Ranking seven arrangements of two electrons on six charges 5/4 at R = 1.5 bohr

Two electrons (three for doublets and quartets) move in the continuum around fixed charges Z = 5/4, 5/4, 5/4, 5/4, 5/4 and 5/4. In atomic units Ĥ is the sum of h = −∇²/2 − ΣZ/r for each electron and the Coulomb energies among the electrons and among the centres. With R = 1.5, the shapes are:
(a) X(1), X(2), X(3), X(4), X(5) and X(6) lie on a line in that order, with spacing R (D∞h)
(b) X(1) and X(2) are the poles of a regular octahedron with every edge R, and X(3), X(4), X(5) and X(6) go round its equator (Oh)
(c) X(2), X(3), X(4), X(5) and X(6) go round a regular pentagon, at a distance R from X(1) at its centre (D5h)
(d) X(1), X(2), X(3), X(4), X(5) and X(6) go round a regular hexagon of side R (D6h, in the xy plane, with X(1) at (1.50, 0, 0))
(e) X(2) and X(3) are the poles of a trigonal bipyramid and X(4), X(5) and X(6) its equator, all at a distance R from X(1) at its centre (D3h)
(f) a right triangular prism with every edge R has X(1), X(2) and X(3) at its base, and X(4), X(5) and X(6) above them in that order (D3h)
(g) X(1), X(2) and X(3) form an equilateral triangle of side 2R, and X(4), X(5) and X(6) are the midpoints of the sides opposite them, in that order (D3h)
How are their lowest singlets, triplets, doublets and quartets ordered?

Bounds are rounded outwards (lower ones down, upper ones up). Widths come from the printed bounds.

Each shape's own Coulomb energy, and certified bounds on its lowest one-electron levels, are:

shape | centres' energy | lower bounds on the levels of h
(a) | 5·(25/16)/1.5 + 4·(25/16)/3 + 3·(25/16)/4.5 + 2·(25/16)/6 + (25/16)/7.5 = 9.0625 | 1σg −3.709, 1σu −3.399, 2σg −3.051
(b) | 12·(25/16)/1.5 + 3·(25/16)/2.121 ≈ 14.710 | 1a₁g −5.573, 1t₁u −4.227, 1eg −3.162
(c) | 5·(25/16)/1.5 + 5·(25/16)/1.7633 + 5·(25/16)/2.8532 ≈ 12.377 | 1a₁′ −4.915, 1e₁′ −3.901, 2a₁′ −3.121
(d) | 6·(25/16)/1.5 + 6·(25/16)/2.598 + 3·(25/16)/3 ≈ 11.421 | 1a₁g −4.368, 1e₁u −3.821, 1e₂g −3.031
(e) | 5·(25/16)/1.5 + 6·(25/16)/2.1213 + 3·(25/16)/2.5981 + (25/16)/3 ≈ 11.953 | 1a₁′ −4.870, 1a₂″ −3.730, 1e′ −3.625
(f) | 9·(25/16)/1.5 + 6·(25/16)/2.1213 ≈ 13.794 | 1a₁′ −5.262, 1a₂″ −4.234, 1e′ −4.005
(g) | 9·(25/16)/1.5 + 3·(25/16)/2.598 + 3·(25/16)/3 ≈ 12.742 | 1a₁′ −4.996, 1e′ −4.009, 1a₂″ −3.090

The electrons' repulsion is positive, so filling those levels gives a lower bound, called bare. Bazley's bound restores part of the repulsion, by the Cauchy–Schwarz inequality 1/r₁₂ ≥ (Q r₁₂ Q)⁻¹ on a set Q of orbital pairs. Correlated Gaussians give the upper bound. If that lies below Bazley's bound ρ on the next level of the same symmetry (or a later one, if several are treated together), their residual, weighted by the inverse kinetic energy, gives a third lower bound (Temple and Lehmann). The lowest singlet has no node and so is totally symmetric, while for other spins the lower bounds are taken over every symmetry and Gaussians are tried in the likeliest. The leading configurations' weights are uncertified. Energies below include the centres' own, unrounded. Each enclosure's width is divided by the difference between the table's highest and lowest upper bounds, and braces group overlapping enclosures.

singlet | lowest found | bare | Bazley | best enclosure | width
(a) | ¹Σg⁺ (1σg)² 80% | 1.644 | 2.211 | [2.226477, 2.226624] | 0.0067%
(b) | ¹A₁g (1a₁g)² 98% | 3.563 | 4.392 | [4.4287336, 4.4288236] | 0.0041%
(c) | ¹A₁′ (1a₁′)² 96% | 2.546 | 3.340 | [3.3774970, 3.3775168] | 0.00090%
(d) | ¹A₁g (1a₁g)² 95% | 2.684 | 3.283 | [3.300305, 3.300424] | 0.0054%
(e) | ¹A₁′ (1a₁′)² 96% | 2.212 | 3.021 | [3.068404, 3.069117] | 0.032%
(f) | ¹A₁′ (1a₁′)² 97% | 3.270 | 4.046 | [4.07850451, 4.07851130] | 0.00031%
(g) | ¹A₁′ (1a₁′)² 96% | 2.749 | 3.529 | [3.5659464, 3.5659868] | 0.0018%

So (a) < (e) < (d) < (c) < (g) < (f) < (b), with (a) the lowest of these by at least 0.841780. Of 21 comparisons with the upper bounds, the bare bounds settle 9, Bazley's 21 and the best 21. Without the centres' energy the order is (b) < (f) < (g) < (c) < (e) < (d) < (a).

triplet | lowest found | bare | Bazley | best enclosure | width
(a) | ³Σu⁺ 1σg 1σu 96% | 1.954 | 2.308 | [2.3134286, 2.3135092] | 0.0025%
(b) | ³T₁u 1a₁g 1t₁u 99% | 4.909 | 5.506 | [5.522373, 5.522483] | 0.0034%
(c) | ³E₁′ 1a₁′ 1e₁′ 99% | 3.560 | 4.090 | [4.1010140, 4.1010715] | 0.0018%
(d) | ³E₁u 1a₁g 1e₁u 99% | 3.231 | 3.672 | [3.679231, 3.679551] | 0.010%
(e) | ³A₂″ 1a₁′ 1a₂″ 99% | 3.352 | 3.889 | [3.904013, 3.904566] | 0.017%
(f) | ³A₂″ 1a₁′ 1a₂″ over 99% | 4.298 | 4.855 | [4.87002927, 4.87003833] | 0.00028%
(g) | ³E′ 1a₁′ 1e′ 99% | 3.736 | 4.276 | [4.288014, 4.288382] | 0.011%

So (a) < (d) < (e) < (c) < (g) < (f) < (b), with (a) the lowest of these by at least 1.3657218. Of 21 comparisons with the upper bounds, the bare bounds settle 16, Bazley's 21 and the best 21. Without the centres' energy the order is (b) < (f) < (g) < (c) < (e) < (d) < (a).

doublet | lowest found | bare | Bazley | best enclosure | width
(a) | ²Σu⁺ | −1.755 | −0.347 | [−0.347, −0.306] | 2.2%
(b) | ²T₁u | −0.664 | 1.451 | [1.5109, 1.5316] | 1.1%
(c) | ²E₁′ | −1.355 | 0.569 | [0.5979, 0.6323] | 1.9%
(e) | ²A₂″ | −1.518 | 0.421 | [0.4716, 0.4957] | 1.3%
(f) | ²A₂″ | −0.964 | 1.036 | [1.10733, 1.11447] | 0.39%
(g) | ²E′ | −1.260 | 0.691 | [0.691, 0.763] | 3.9%

No doublet was sought for (d). For the others (a) < (e) < (c) < (g) < (f) < (b), with (a) the lowest of these by at least 0.7776. Of 15 comparisons with the upper bounds, the bare bounds settle 0, Bazley's 15 and the best 15. Without the centres' energy the order is (b) < (f) < (g) < (c) < (e) < (a).

quartet | lowest found | bare | Bazley | best enclosure | width
(a) | ⁴Σu⁺ | −1.097 | −0.047 | [−0.047, −0.0302] | 0.66%
(b) | ⁴T₁g | 0.682 | 2.459 | [2.4906, 2.5009] | 0.41%
(c) | ⁴A₂′ | −0.341 | 1.209 | [1.22814, 1.23396] | 0.23%
(e) | ⁴E″ | −0.273 | 1.283 | [1.2919, 1.3191] | 1.1%
(f) | ⁴E″ | 0.293 | 1.971 | [1.9963, 2.0152] | 0.75%
(g) | ⁴A₂′ | −0.273 | 1.319 | [1.3293, 1.3485] | 0.76%

No quartet was sought for (d). For the others (a) < (c) < (e) < (g) < (f) < (b), with (a) the lowest of these by at least 1.25834. Of 15 comparisons with the upper bounds, the bare bounds settle 2, Bazley's 14 and the best 15. Without the centres' energy the order is (b) < (f) < (g) < (c) < (e) < (a).